Ising model on the Shastry–Sutherland lattice, with J₁, J₂, J₃, J₅, J₆ and J₇

The infinite Shastry–Sutherland lattice has sites (1,−2), (−2,−1), (2,1), (−1,2), repeated with periods (6,0) and (0,6), with metric R² = x² + y². Each site has a spin σ = ±1, and H = Σ J σᵢσⱼ, counting each pair once, with couplings labelled by symmetry class.

class | R² | example | pairs per site
1 | 8 | (4,−1) to (2,1) | 1/2
2 | 10 | (2,1) to (−1,2) | 2
3 | 20 | (−2,−1) to (2,1) | 1
5 | 34 | (1,−2) to (−4,1) | 2
6 | 36 | (−4,1) to (2,1) | 2
7 | 58 | (−5,−2) to (2,1) | 2

Bound the ground-state energy per site, E₀, for (J₁, J₂, J₃, J₅, J₆, J₇) = (8, 4, 4, 2, 2, 1), (4, −2, 2, 2, 2, 1), (5, −2, 4, 1, 2, 2) and (5, 1, 1, 2, 1, −1).

With spatial averages C = ⟨σᵢσⱼ⟩, the energy per site is E = (1/2)J₁C₁ + 2J₂C₂ + J₃C₃ + 2J₅C₅ + 2J₆C₆ + 2J₇C₇. An inequality that holds in every state of a small cluster can be averaged over all the cluster's symmetry images. That makes it a linear constraint on these moments in any configuration, periodic or not. Below, a, b, c, … are the values on a cluster's sites, in order, and brackets give the classes of their pairs. Each step adds a constraint that the last optimum violates, and minimizes E again. The steps were picked from a wider search, with the final certificate known.

For (8, 4, 4, 2, 2, 1), E = 4C₁ + 8C₂ + 4C₃ + 4C₅ + 4C₆ + 2C₇. Term by term, E ≥ −26 at the moments (C₁, C₂, C₃, C₅, C₆, C₇) = (−1, −1, −1, −1, −1, −1).
On the triangle a (1,−2), b (−1,2), c (1,4) [bc in class 1; ab in 3; ac in 6], ⟨(a+b+c)²⟩ = 3 + 2C₁ + 2C₃ + 2C₆ ≥ 1, as the sum is odd, so L₁ = 1 + C₁ + C₃ + C₆ ≥ 0. It was −2 at the last optimum; now linear programming gives E ≥ −18 at (−1, −1, −1, −1, 1, −1).
On the 5-site cluster a (−2,−1), b (4,−1), c (2,1), d (5,2), e (1,4) [bc in 1; bd, cd, ce in 2; ac, de in 3; ae, be in 5; ab in 6; ad in 7], ⟨(a+b+c+d+e)²⟩ = 5 + 2C₁ + 6C₂ + 4C₃ + 4C₅ + 2C₆ + 2C₇ ≥ 1, so L₂ = 2 + C₁ + 3C₂ + 2C₃ + 2C₅ + C₆ + C₇ ≥ 0. It was −6; now E ≥ −10 at (−1, −1, 1, 0, −1, 1).
On a (−2,−1), b (4,−1), c (2,1), d (−1,2), e (5,2) [bc in 1; ad, be, cd, ce in 2; ac in 3; bd in 5; ab, de in 6; ae in 7], ⟨(a+b+c+d+e)²⟩ = 5 + 2C₁ + 8C₂ + 2C₃ + 2C₅ + 4C₆ + 2C₇ ≥ 1, so L₃ = 2 + C₁ + 4C₂ + C₃ + C₅ + 2C₆ + C₇ ≥ 0. It was −3; now E ≥ −50/7 at (−1, −1/7, 3/7, −1, −3/7, 1).
On a (−2,−1), b (4,−1), c (2,1), d (−1,2), e (1,4) [bc, de in 1; ad, cd, ce in 2; ac in 3; ae, bd, be in 5; ab in 6], ⟨(a+b+c+d+e)²⟩ = 5 + 4C₁ + 6C₂ + 2C₃ + 6C₅ + 2C₆ ≥ 1, so L₄ = 2 + 2C₁ + 3C₂ + C₃ + 3C₅ + C₆ ≥ 0. It was −24/7; now E ≥ −6 at (−1, −1, −1, 1, 1, 1).
On a (−2,−1), b (2,1), c (−1,2), d (5,2), e (1,4) [ce in 1; ac, bc, bd, be in 2; ab, de in 3; ae in 5; cd in 6; ad in 7], ⟨(a+b+c+d+e)²⟩ = 5 + 2C₁ + 8C₂ + 4C₃ + 2C₅ + 2C₆ + 2C₇ ≥ 1, so L₅ = 2 + C₁ + 4C₂ + 2C₃ + C₅ + C₆ + C₇ ≥ 0. It was −2, but (−1, 0, 0, 0, 0, −1) still reaches −6.
On a (1,−2), b (4,−1), c (2,1), d (8,1), e (1,4) [bc in 1; ab, ac, ce in 2; bd in 3; be in 5; ae, cd in 6; ad, de in 7], ⟨(a+b+c+d+e)²⟩ = 5 + 2C₁ + 6C₂ + 2C₃ + 2C₅ + 4C₆ + 4C₇ ≥ 1, so L₆ = 2 + C₁ + 3C₂ + C₃ + C₅ + 2C₆ + 2C₇ ≥ 0. It was −1; now E ≥ −50/9 at (−1/3, −1/9, −1/3, −1/9, −1/3, −1/9).
The certificate is E + 50/9 = (8/9)L₁ + (1/9)L₂ + (1/3)L₃ + (7/9)L₄ + (2/3)L₅ + (4/9)L₆, in which no term is negative. From above, a search of periodic cells suggests σ = −1 only at (4,−7), (−4,−5), (−7,−4), (5,−4), (−5,−2), (1,−2), (10,−1), (2,1), (−1,2), (5,2), (−5,4), (7,4), (−2,5), (8,7), (−7,8), (−1,8), (1,10), (7,10), with periods (18,0), (0,18) (36-site cell). Per cell 12 of 18, 40 of 72, 24 of 36, 40 of 72, 48 of 72 and 40 of 72 pairs are antiparallel, which matches the optimum, so E₀ = −50/9.
Relative to the ordering energy (a uniformly random configuration’s energy minus this one’s), 50/9, the gap went 368%, 224%, 80%, 29%, 8.0%, 8.0%, 0, and dropping one constraint reopens it to 32% (L₁), 2.0% (L₂), 8.0% (L₃), 29% (L₄), 8.0% (L₅) or 8.0% (L₆). For general couplings the multipliers are (3J₁ − 8J₂ + 6J₃ − 8J₅ + 12J₆ − 8J₇)/18 on L₁, (6J₃ + 13J₅ + 12J₆ − 6J₁ − 5J₂ − 5J₇)/9 on L₂, (2J₂ + 2J₅ + 12J₆ − 3J₁ − 10J₇)/6 on L₃, (3J₁ + J₂ − 3J₃ + J₅ − 6J₆ + J₇)/9 on L₄, (3J₁ + 4J₂ − 8J₅ − 12J₆ + 4J₇)/6 on L₅ and (3J₁ − 2J₂ − 3J₃ − 2J₅ − 6J₆ + 16J₇)/9 on L₆. Varying J₅ alone, the proof holds for 25/13 ≤ J₅ ≤ 5/2.

For (4, −2, 2, 2, 2, 1), E = 2C₁ − 4C₂ + 2C₃ + 4C₅ + 4C₆ + 2C₇. With L₁ to L₆, E ≥ −14 at (−1, 1, 1, −1, −1, −1).
On (1,−2), (2,1), (1,4) [ab, bc in 2; ac in 6], (a−b+c)² ≥ 1 gives L₇ = 1 − 2C₂ + C₆ ≥ 0. It was −2; now E ≥ −10 at (−1, 1, −1, −1, 1, −1).
On (4,−1), (−1,2), (1,4) [bc in 1; ab, ac in 5], (a+b+c)² ≥ 1 gives L₈ = 1 + C₁ + 2C₅ ≥ 0. It was −2; now E ≥ −38/5 at (−1/5, 3/5, −1, −2/5, 1/5, −1).
On (1,−2), (8,1), (1,4) [ac in 6; ab, bc in 7], (a+b+c)² ≥ 1 gives L₉ = 1 + C₆ + 2C₇ ≥ 0. It was −4/5; now E ≥ −7 at (0, 1/2, −1, −1/2, 0, −1/2).
On (1,−2), (2,1), (−1,2) [ab, bc in 2; ac in 3], (a−b+c)² ≥ 1 gives L₁₀ = 1 − 2C₂ + C₃ ≥ 0. It was −1; now E ≥ −13/2 at (0, 1/4, −1/2, −1/2, −1/2, −1/4).
On (1,−2), (−4,1), (1,4) [ab, bc in 5; ac in 6], (a+b+c)² ≥ 1 gives L₁₁ = 1 + 2C₅ + C₆ ≥ 0. It was −1/2; now E ≥ −6 at (−1/3, 1/3, −1/3, −1/3, −1/3, −1/3).
On a (1,−2), b (−2,−1), c (2,1), d (−1,2), e (1,4) [de in 1; ab, ac, bd, cd, ce in 2; ad, bc in 3; be in 5; ae in 6], ⟨(a−b−c+d+e)²⟩ = 5 + 2C₁ − 10C₂ + 4C₃ − 2C₅ + 2C₆ ≥ 1, so L₁₂ = 2 + C₁ − 5C₂ + 2C₃ − C₅ + C₆ ≥ 0. It was −2/3; now E ≥ −11/2 at (−1/2, 1/4, 0, −1/4, −1/2, −1/4).
The certificate is E + 11/2 = (1/2)L₁ + (1/8)L₇ + (3/4)L₈ + L₉ + (13/8)L₁₁ + (3/4)L₁₂. Take σ = −1 only where 2x + 3y ≡ 1, 5, 7, 11, 14, 16, 20, 22 mod 24 (16-site cell). Per cell 6 of 8, 12 of 32, 8 of 16, 20 of 32, 24 of 32 and 20 of 32 pairs are antiparallel, which matches the optimum, so E₀ = −11/2.
Relative to the ordering energy, 11/2, the gap went 155%, 82%, 38%, 27%, 18%, 9.1%, 0, and dropping one constraint reopens it to 3.0% (L₁), 1.8% (L₇), 14% (L₈), 18% (L₉), 18% (L₁₁) or 9.1% (L₁₂). As C₇ = −1/4 − (1/4)L₁ − (5/16)L₇ + (1/8)L₈ + (1/2)L₉ − (1/16)L₁₁ + (1/8)L₁₂, any configuration within ε of E₀ has −1/4 − (5/2)ε ≤ C₇ ≤ −1/4 + (1/2)ε.

For (5, −2, 4, 1, 2, 2), E = (5/2)C₁ − 4C₂ + 4C₃ + 2C₅ + 4C₆ + 4C₇. With L₁ to L₁₂, E ≥ −13/2 at (−3/11, 2/11, −5/11, −4/11, −3/11, −4/11).
On (−2,−1), (5,2), (1,4) [bc in 3; ac in 5; ab in 7], (a+b+c)² ≥ 1 gives L₁₃ = 1 + C₃ + C₅ + C₇ ≥ 0. It was −2/11; now E ≥ −63/10 at (−1/3, 1/5, −1/3, −1/3, −1/3, −1/3).
On a (1,−2), b (−2,−1), c (−4,1), d (2,1), e (−1,2), f (5,2), g (1,4), k (−2,5), add these lines, whose means follow the arrows:
  bc + eg → 2C₁
  −(ab + ad + be + ce + de + df + dg + ek) → −8C₂
  ae + bd + ck + fg → 4C₃
  ag + bk + cd → 3C₆
  bf + fk → 2C₇
Over 2⁸ states the least sum is −5, so L₁₄ = 5 + 2C₁ − 8C₂ + 4C₃ + 3C₆ + 2C₇ ≥ 0. It was −4/15; now E ≥ −37/6 at (−1/3, 1/6, −1/3, −1/3, −1/3, −1/3).
On a (2,−5), b (−2,−1), c (4,−1), d (2,1), e (−1,2), f (5,2), g (1,4), add:
  cd + eg → 2C₁
  cf + df → 2C₂
  ac + bd + fg → 3C₃
  bg + ce + cg → 3C₅
  ad + bc + ef → 3C₆
  ae + af + bf → 3C₇
Over 2⁷ states the least sum is −4, so L₁₅ = 4 + 2C₁ + 2C₂ + 3C₃ + 3C₅ + 3C₆ + 3C₇ ≥ 0. It was −1/3; now E ≥ −6 at (−2/3, 1/6, −1/3, −1/6, 0, −1/2).
The certificate is E + 6 = (1/4)L₈ + (5/8)L₉ + (5/8)L₁₄ + (1/2)L₁₅. Take σ = −1 only at (2,−5), (1,−2), (7,−2), (−2,−1), (10,−1), (2,1), (8,1), (−7,2), (−1,2), (7,4), (−2,5), (−1,8), with periods (6,12), (12,−12) (24-site cell). Per cell 10 of 12, 20 of 48, 16 of 24, 28 of 48, 24 of 48 and 36 of 48 pairs are antiparallel, which matches the optimum, so E₀ = −6.
Relative to the ordering energy, 6, the gap went 8.3%, 5.0%, 2.8%, 0, and dropping one constraint reopens it to 2.3% (L₈), 14% (L₉), 2.5% (L₁₄) or 2.8% (L₁₅). The simpler choice of σ = −1 only where 2x + 3y ≡ 1, 5, 7, 11, 14, 16, 20, 22 mod 24 (16-site cell) has moments (−1/2, 1/4, 0, −1/4, −1/2, −1/4), so the certificate's nonzero term is L₁₅ = 1/2, and it lies (1/2)·(1/2) = 1/4 above the lower bound.

For (5, 1, 1, 2, 1, −1), E = (5/2)C₁ + 2C₂ + C₃ + 4C₅ + 2C₆ − 2C₇. With L₁ to L₁₅, E ≥ −11/2 at (−1, 0, 1, 0, −1, 1).
On the sites of L₉, (a−b+c)² ≥ 1 gives L₁₆ = 1 + C₆ − 2C₇ ≥ 0. It was −2; now E ≥ −51/14 at (−1/7, 1/7, −5/7, −3/7, −1/7, 3/7).
On (−2,−1), (2,1), (5,2) [bc in 2; ab in 3; ac in 7], (a+b−c)² ≥ 1 gives L₁₇ = 1 − C₂ + C₃ − C₇ ≥ 0. It was −2/7; now E ≥ −29/8 at (−1/4, 1/8, −1/2, −3/8, −1/4, 3/8).
On a (2,−5), b (−1,−4), c (5,−4), d (1,−2), e (7,−2), f (−2,−1), g (4,−1), k (2,1), l (8,1), m (−1,2), o (5,2), p (1,4), r (7,4), s (4,5), add:
  8gk + 4(bd + or) + 2(ce + mp) → 20C₁
  2(cg + dg + dk + eg + go + km + ko + kp) + ac + el + fm + ps → 20C₂
  2(cd + dm + eo + op) + ag + fk + gl + ks → 12C₃
  4(bg + bk + gr + kr) + 2(ck + ek + gm + gp) + ae + cl + fp + ms → 28C₅
  2(bc + bm + er + pr) + ak + co + de + dp + fg + gs + kl + mo → 16C₆
  −(am + ao + cf + dl + ds + es + fo + lp) → −8C₇
Over 2¹⁴ states the least sum is −24, so L₁₈ = 6 + 5C₁ + 5C₂ + 3C₃ + 7C₅ + 4C₆ − 2C₇ ≥ 0. It was −1/2; now E ≥ −7/2 at (−1, 0, −1/3, 0, 1/3, 2/3).
The certificate is E + 7/2 = (1/4)L₄ + (3/4)L₈ + (3/4)L₁₆ + (1/4)L₁₈. Take σ = −1 only where 3x + y ≡ 1, 11 mod 12 (8-site cell). Per cell 4 of 4, 8 of 16, 0 of 8, 8 of 16, 16 of 16 and 8 of 16 pairs are antiparallel, and the moments are (−1, 0, 1, 0, −1, 0), so E₀ = −7/2.
Relative to the ordering energy, 7/2, the gap went 57%, 4.1%, 3.6%, 0, and dropping one constraint reopens it to 9.5% (L₄), 43% (L₈), 32% (L₁₆) or 3.6% (L₁₈). The simpler choice of σ = −1 only where y ≡ 2 mod 3 (4-site cell) has moments (−1, 0, −1, 0, 1, 0), so the certificate's nonzero terms are L₁₆ = 2 and L₁₈ = 2, and it lies (3/4)·2 + (1/4)·2 = 2 above the lower bound.

The searches whose results were kept took 0.8 s.